Whole electrons as constraints: quintet CoO⁺ as its bond stretches, (12e, 9o)

The bond length is set to r = 1.62, 3.2, 4.1 and 5.2 Å. At each point H is the Coulomb Hamiltonian of 12 electrons in the 9 active orbitals of a ⁵B₂ CASSCF/cc-pVDZ solution, with 11 inner orbitals (7 a₁, 2 b₁, 2 b₂) kept full. The orbitals are instead those of ⁵A₂ at 1.62 Å. This finite model is defined by its integrals in double precision, and its lower bounds say nothing about the continuum.

The active orbitals are rotated to diagonalize their Löwdin population on one side of the bond, A (Co), assigned to A if that exceeds ½, and made natural within each side. At 5.2 Å, A has orbitals 1, 2, 3, 4, 5 and 6 of these (C2v labels):
1 (a₂): Co 3dδ
2 (b₂): Co 3dπ
3 (a₁): Co 3d
4 (b₁): Co 3dπ
5 (a₁): Co 4sσ
6 (a₁): Co 3d
7 (a₁): O 2pσ
8 (b₁): O 2pπ
9 (b₂): O 2pπ

E(r) is H's lowest quintet eigenvalue, in millihartree (mEh) from −1456.000 hartree, and the stretching energy is E(5.2 Å) − E(1.62 Å). Do the density-matrix lower bounds share out fractions of an electron, and what does it buy to forbid that?

Energy bounds are rounded outwards (lower ones down, upper ones up). The gaps and percentages that follow come from the printed numbers.

⟨H⟩ is linear in the one- and two-electron density matrices (the moments), so its minimum under conditions that every state obeys is a lower bound, here certified in interval arithmetic. The minimizing moments are called the optimum. With annihilators a, occupations n = a†a and their total N, ⟨B†B⟩ ≥ 0 for any linear combination B of monomials aa (D), a†a† (Q) or a†a (G). For aaa (T1) or a†aa (T2), the three-electron terms cancel in ⟨B†B + BB†⟩ ≥ 0. T2′ is ⟨B†B + CC†⟩ ≥ 0, where C is of type a†aa and B adds single annihilators to it. The moments are averaged over the quintet (Ψ's below, too), and obey the sum rules ⟨S²⟩ = 6 and ⟨X(N − 12)⟩ = 0 for X = 1 or a†a.

A count K, meaning a sum of occupations with integer coefficients, has integer eigenvalues, so ⟨(K − j)(K − j − 1)⟩ ≥ 0 for every whole j. This cut is linear in the moments. It says that if ⟨K⟩ has the fractional part f, then K's variance is at least f(1 − f), where G only asks for 0.

Full CI gives a numerically exact trial state Ψ, and a stretching energy of 40.94 mEh. Each lower bound below is followed by its gap to the trial energy, as a share of that. N_A counts the active electrons on A, and is listed by its mean and variance (rounded and uncertified). A ! marks a variance that no state could have.
r | E ≤ | N_A in Ψ | E ≥ by DQG | its N_A | E ≥ by DQG+T1+T2′ | its N_A
1.62 Å | 0.47 | 7.519, 0.358 | −36.3 (90%) | 7.561, 0.279 | −7.56 (20%) | 7.546, 0.324
3.2 Å | 35.62 | 8.007, 0.007 | 4.2 (77%) | 8.009, 0.008 | 28.36 (18%) | 8.007, 0.007
4.1 Å | 39.14 | 8.001, 0.001 | 7.2 (78%) | 8.037, 0.002 ! | 31.65 (18%) | 8.018, 0.001 !
5.2 Å | 41.41 | 8.000, 0.000 | 5.9 (87%) | 8.086, 0.001 ! | 30.18 (27%) | 8.080, 0.000 !
So at 5.2 Å, DQG and DQG+T1+T2′ share the charge between the sides as no state or mixture of states could.

At 5.2 Å, Ψ has the leading weights |221111211⟩ 0.828, |112211211⟩ 0.172 (digits are occupations), and the mean occupations 1.83, 1.83, 1.17, 1.17, 1.00, 1.00, 2.00, 1.00, 1.00. The DQG optimum has 1.44, 1.44, 1.41, 1.41, 1.00, 1.40, 1.86, 1.03, 1.03. A search over coefficients 0 and ±1 now adds, at first one at a time, cuts that are violated by over 0.001 (n with no arrow counts both spins). Each line describes the optimum under the cuts above it, only the first few are shown, and a sum marked ≈ was taken before rounding. From DQG, each line's cut is the best of up to six tried, except an opening one for N_A.

From DQG, where E ≥ 5.9:
K = N_A = n₁ + n₂ + n₃ + n₄ + n₅ + n₆ has the mean 8.086 and the variance 0.001, below 0.086×0.914 = 0.079 (in Ψ, 8.000 and 0.000). Imposing ⟨(K − 8)(K − 9)⟩ ≥ 0 gives E ≥ 10.4, with 13% of the gap closed.
K = n₃ + n₄ has the mean 2.778 and the variance 0.028, below 0.778×0.222 = 0.173 (in Ψ, 2.344 and 0.569). Imposing ⟨(K − 2)(K − 3)⟩ ≥ 0 gives E ≥ 12.9, with 20% of the gap closed so far.
K = n₃ + n₄ − n₆ has the mean 1.533 and the variance 0.032, below 0.533×0.467 = 0.249 (in Ψ, 1.344 and 0.569). Imposing ⟨(K − 1)(K − 2)⟩ ≥ 0 gives E ≥ 13.8, with 22% of the gap closed so far.

From DQG+T1+T2′, where E ≥ 30.18:
K = N_A = n₁ + n₂ + n₃ + n₄ + n₅ + n₆ has the mean 8.080 and the variance 0.000, below 0.080×0.920 = 0.074 (in Ψ, 8.000 and 0.000). Imposing ⟨(K − 8)(K − 9)⟩ ≥ 0 gives E ≥ 34.08, with 35% of the gap closed.
K = n₃ + n₄ has the mean 2.708 and the variance 0.180, below 0.708×0.292 = 0.207 (in Ψ, 2.344 and 0.569). Imposing ⟨(K − 2)(K − 3)⟩ ≥ 0 gains next to nothing.

At 3.2 Å, the orbitals are 1 [Co 3dδ, a₂], 2 [Co 3dπ, b₂], 3 [Co 3d, a₁], 4 [Co 3dπ, b₁], 5 [Co 4sσ, a₁], 6 [Co 3d, a₁], 7 [O 2pσ, a₁], 8 [O 2pπ, b₂] and 9 [O 2pπ, b₁], with the first 6 on A. Ψ has the leading weights |221111211⟩ 0.8237, |112211211⟩ 0.1696, |221121111⟩ 0.0052, |112221111⟩ 0.0011, and the mean occupations 1.83, 1.83, 1.17, 1.17, 1.01, 1.00, 1.99, 1.00, 1.00. The DQG optimum has 1.42, 1.42, 1.39, 1.39, 1.02, 1.37, 1.99, 1.00, 1.00.

From DQG, where E ≥ 4.2:
K = n₃ + n₄ has the mean 1.388 + 1.389 ≈ 2.777 and, from its terms' variances and covariances, the variance 0.237 + 0.238 + 2(−0.221) ≈ 0.032, below 0.777×0.223 = 0.173 (in Ψ, 2.342 and 0.566). Imposing ⟨(K − 2)(K − 3)⟩ ≥ 0 gives E ≥ 6.4, with 7.0% of the gap closed.
K = n₃ + n₄ − n₆ has the mean 1.527 and the variance 0.082, below 0.527×0.473 = 0.249 (in Ψ, 1.342 and 0.566). Imposing ⟨(K − 1)(K − 2)⟩ ≥ 0 gives E ≥ 7.2, with 9.5% of the gap closed so far.
K = n₂ + n₆ has the mean 2.758 and the variance 0.097, below 0.758×0.242 = 0.183 (in Ψ, 2.829 and 0.142). Imposing ⟨(K − 2)(K − 3)⟩ ≥ 0 gives E ≥ 7.5, with 11% of the gap closed so far.

From DQG+T1+T2′, where E ≥ 28.36:
K = n₃ + n₄ has the mean 2.700 and the variance 0.183, below 0.700×0.300 = 0.210 (in Ψ, 2.342 and 0.566). Imposing ⟨(K − 2)(K − 3)⟩ ≥ 0 gives E ≥ 28.38, with 0.3% of the gap closed.

The lower bounds after up to 85 such cuts each (at most 12 a round), with the share of each gap that the cut for N_A alone closes, and that all of them close (– if the search found none violated by over 0.001 at the start, or there was no gap):
r | DQG and cuts | N_A alone | all cuts | DQG+T1+T2′ and cuts | N_A alone | all cuts
1.62 Å | −35.1 (87%) | – | 3.3% | −7.52 (20%) | – | 0.5%
3.2 Å | 7.6 (68%) | – | 11% | 28.38 (18%) | – | 0.3%
4.1 Å | 11.5 (68%) | 2.8% (E ≥ 8.1) | 13% | 31.84 (18%) | 2.3% (E ≥ 31.82) | 2.5%
5.2 Å | 13.8 (67%) | 13% (E ≥ 10.4) | 22% | 34.10 (18%) | 35% (E ≥ 34.08) | 35%

At 5.2 Å, DQG with cuts (20 s, the whole search included) is still looser than DQG+T1+T2′ without (7.7 s). In this orbital space the stretching energy is at least 5.9 − 0.47 = 5.43 mEh by DQG, and at least 34.10 − 0.47 = 33.63 by DQG+T1+T2′ and cuts.